A one-dimensional atom ABC with contact forces

The real line holds one particle A of mass 4 and charge −1, one particle B of mass 9 and charge −1 and a fixed centre C of charge 1. H = Σpᵢ²/2mᵢ + Σgᵢⱼδ(xᵢ − xⱼ) over three pairs (ħ = 1), with the charges' products g(AB) = 1, g(AC) = −1 and g(BC) = −1. Is ABC stable, and where is the bottom E of its spectrum?

Decimal bounds, including those on the margin of stability, are rounded outwards (lower ones down, upper ones up). Percentages come from the printed bounds.

A pair of reduced mass μ has the cusp exp(−κ|x|), with κ = −μg: κ(AB) = −1 × 36/13 = −36/13, κ(AC) = 1 × 4 = 4 and κ(BC) = 1 × 9 = 9. So AC is bound at −½ × 4 × 1 = −2 and BC is bound at −½ × 9 × 1 = −9/2.

Share each particle's kinetic energy equally among its attractive pairs (one for A, one for B), which then have reduced masses μ(AC) = 4 and μ(BC) = 9. Dropping the AB repulsion leaves E ≥ −Σμg²/2 = −13/2 = −6.5000.

Barta: E is at least the least Hψ/ψ of any positive ψ. The product ψ of the three cusps cancels every δ, and decays in each gap at the rate a = Σκ of the pairs spanning it. With vᵢ = −∂ᵢ ln ψ/mᵢ, the three orderings up to reflection have
ordering | a | v | Hψ/ψ = −Σ½mv² | probability
ABC | 16/13, 13 | −4/13, −17/13, 0 | −32/169 − 2601/338 = −205/26 | 81/266
ACB | 16/13, 81/13 | −4/13, 0, 9/13 | −32/169 − 729/338 = −61/26 | 169/266
BAC | 81/13, 13 | −9/13, −22/13, 0 | −729/338 − 968/169 = −205/26 | 8/133
The least value, in ABC and BAC, proves E ≥ −205/26 ≥ −7.8847. The probabilities go as 1/Πa, and averaging gives E ≤ −15097/3458 ≤ −4.3658.

The v need not be a gradient. Squaring ∂ᵢ + mᵢvᵢ proves E ≥ −max Σ½mv² whenever the separation speeds of two neighbours, before and after their exchange, add up to at least −2g: −2 for AB, 2 for AC and 2 for BC. The centre C keeps v = 0. The optimum rounds to this, with v reversed and negated in mirror images.
ordering | v | Σ½mv²
ABC | −0.2, −1.03, 0 | 4.85405
ACB | −0.52, 0, 0.97 | 4.77485
BAC | −0.31, −1.48, 0 | 4.81325
In ACB, for instance, AC has 0.52 + 1.48 = 2 with CAB and CB has 0.97 + 1.03 = 2 with ABC. Hence E ≥ −4.85405.

For an upper bound, let the rate in a gap depend freely on the two groups that it separates: a = 1.4 for A–BC, 7.7 for B–AC and 11.6 for C–AB.
ordering | probability | v | Σ½mv² | contacts Σga
ABC | 0.3720 | −0.35, −17/15, 0 | 6.025 | 1.4 − 11.6 = −10.2
ACB | 0.5604 | −0.35, 0, 77/90 | 3.539 | −1.4 − 7.7 = −9.1
BAC | 0.0676 | −77/90, −0.975, 0 | 5.195 | 7.7 − 11.6 = −3.9
The unrounded entries give E ≤ −4.5817, and sums of 3, 8 and 24 such functions give −4.6273, −4.6716 and −4.6788 (0.61 s).

Against E ≤ −4.6788, relative gaps are 39% for shared kinetic energy, 69% for Barta and 2.8% for the unrounded v, whose bound is −4.8119 (7 ms). Dropping the AB repulsion lowers that to −6.500. Uncertified, the optimum's multipliers (and the trial state) give probability 0.473 (0.522) to ACB, 0.414 (0.408) to ABC and 0.113 (0.070) to BAC, while ⟨δ⟩ is 0.64 (0.88) for AB, 1.97 (1.60) for AC and 8.29 (8.63) for BC.

Thresholds are −9/2 for A + BC, −2 for B + AC and 0 for C + AB. So ABC is stable, by at least 0.1788 and at most 0.3119, against A + BC.